Free energy of a spin-1/2 Heisenberg cluster of seven sites

Quantum spins a, b, c, d, e, f, g of size 1/2 have H = ΣJ S·S′ = a·b + b·c + b·e + b·f − (c·d + c·g + d·e + f·g). With ħ and Boltzmann's constant 1, bound F = −T ln Z at T = 1.

Bounds are rounded outwards (lower ones down, upper ones up), and the gaps between them come from the printed numbers.

There are 2⁷ = 128 states. With X = S(S + 1) = 3/4, the means mₙ of Hⁿ over them are m₁ = 0, m₂ = ΣJ²XX′/3 = (4×(3/4)² + 4×(3/4)²)/3 = 3/2 and, with no triangles, m₃ = −ΣJ³XX′/6 = −(4×(3/4)² − 4×(3/4)²)/6 = 0. Exact integer traces give the next ones as 189/32, 45/64, 1989/64, 777/64.

Adding angular momenta, b·(a + c + e + f) ≥ −3/2, −d·(c + e) ≥ −1/2 and −g·(c + f) ≥ −1/2, so H ≥ −5/2. Likewise b·(a + c + e + f) ≤ 1, −d·(c + e) ≤ 1 and −g·(c + f) ≤ 1, so H ≤ 3.

Z/128 is the mean over the spectrum of φ(x) = exp(−x), whose derivatives alternate in sign. A Gauss, Radau or Lobatto rule replaces the spectrum by a few weighted nodes with the same first K moments. It fixes none, one or both of those two ends as nodes, and the others are the roots of an orthogonal polynomial. By Hermite's remainder it overestimates Z if it has a node at −5/2, and otherwise underestimates it.
K = 2: Radau gives (6/31) φ(−5/2) + (25/31) φ(3/5) ≈ 2.3579 + 0.4426, so F ≥ −5.882.
   Radau gives (6/7) φ(−1/2) + (1/7) φ(3) ≈ 1.413 + 0.007, so F ≤ −5.202.
K = 3: Lobatto gives (10/77) φ(−5/2) + (128/161) φ(1/8) + (19/253) φ(3) ≈ 1.582 + 0.702 + 0.004, so F ≥ −5.680.
   Gauss, from the roots of 2x² − 3, gives 0.5000 φ(−√6/2) + 0.5000 φ(√6/2) ≈ 1.702 + 0.147, so F ≤ −5.466.
K = 4: Radau, from the roots of 152x² − 195x − 111, gives (234/2653) φ(−5/2) + 0.6264 φ(−0.4271) + 0.2854 φ(1.710) ≈ 1.075 + 0.960 + 0.052, so F ≥ −5.588.
   Radau, from the roots of 80x² + 78x − 81, gives 0.32933 φ(−1.6056) + 0.6260 φ(0.6306) + (13/291) φ(3) ≈ 1.640 + 0.333 + 0.002, so F ≤ −5.532.
K = 5: Lobatto, from the roots of 3584x² − 1080x − 3057, gives 0.07075 φ(−5/2) + 0.4749 φ(−0.7851) + 0.4251 φ(1.086) + 0.02926 φ(3) ≈ 0.862 + 1.041 + 0.143 + 0.001, so F ≥ −5.569.
   Gauss, from the roots of 208x³ − 40x² − 819x + 60, gives 0.2074 φ(−1.928) + 0.6194 φ(0.07310) + 0.1732 φ(2.047) ≈ 1.426 + 0.576 + 0.022, so F ≤ −5.557.
K = 6: Radau, from the roots of x³ − 1.6840x² − 2.0238x + 1.3778, gives 0.058248 φ(−5/2) + 0.32398 φ(−1.1426) + 0.50969 φ(0.52360) + 0.10808 φ(2.3030) ≈ 0.7096 + 1.0156 + 0.3019 + 0.0108, so F ≥ −5.564.
   Radau, from the roots of x³ + 0.9549x² − 2.819x − 0.8731, gives 0.15238 φ(−2.0995) + 0.5389 φ(−0.2899) + 0.2874 φ(1.435) + 0.02129 φ(3) ≈ 1.244 + 0.720 + 0.068 + 0.001, so F ≤ −5.561.

Twenty traces took <0.01 s. Gaps are relative to −T ln 128 − F, which is 0.711 at the last row's midpoint.
K | F ≥ | F ≤ | gap
6 | −5.5640 | −5.5617 | 0.32%
7 | −5.56302 | −5.56263 | 0.055%
8 | −5.562843 | −5.562786 | 0.0080%
9 | −5.5628261 | −5.5628191 | 0.00098%
10 | −5.56282227 | −5.56282146 | 0.00011%
11 | −5.562822004 | −5.562821919 | 1.2×10⁻⁵%
For the lower bound at K = 6, the bond-by-bond floor −4 gives −5.5678, and the floor −2.45 from a certified diagonalization gives −5.5639.

The susceptibility has χT = tr M²e^(−H/T)/Z, with M = ΣSᶻ. The same rules bound that trace, on the spectrum weighted by M², and it is divided by the opposite bound on Z. The mean of M² over all states is ΣX/3 = 7/4, that of M²H is (2/9)ΣJXX′ = 0, and higher powers of H give 39/16, −3/4, 1311/128, −1375/256. With K = 12:
T | F ≥ | F ≤ | χT ≥ | χT ≤
4 | −19.596 | −19.595 | 1.746 | 1.747
2 | −10.075 | −10.074 | 1.744 | 1.745
1 | −5.563 | −5.562 | 1.795 | 1.796
1/2 | −3.650 | −3.649 | 2.105 | 2.106
1/4 | −2.938 | −2.936 | 2.59 | 2.62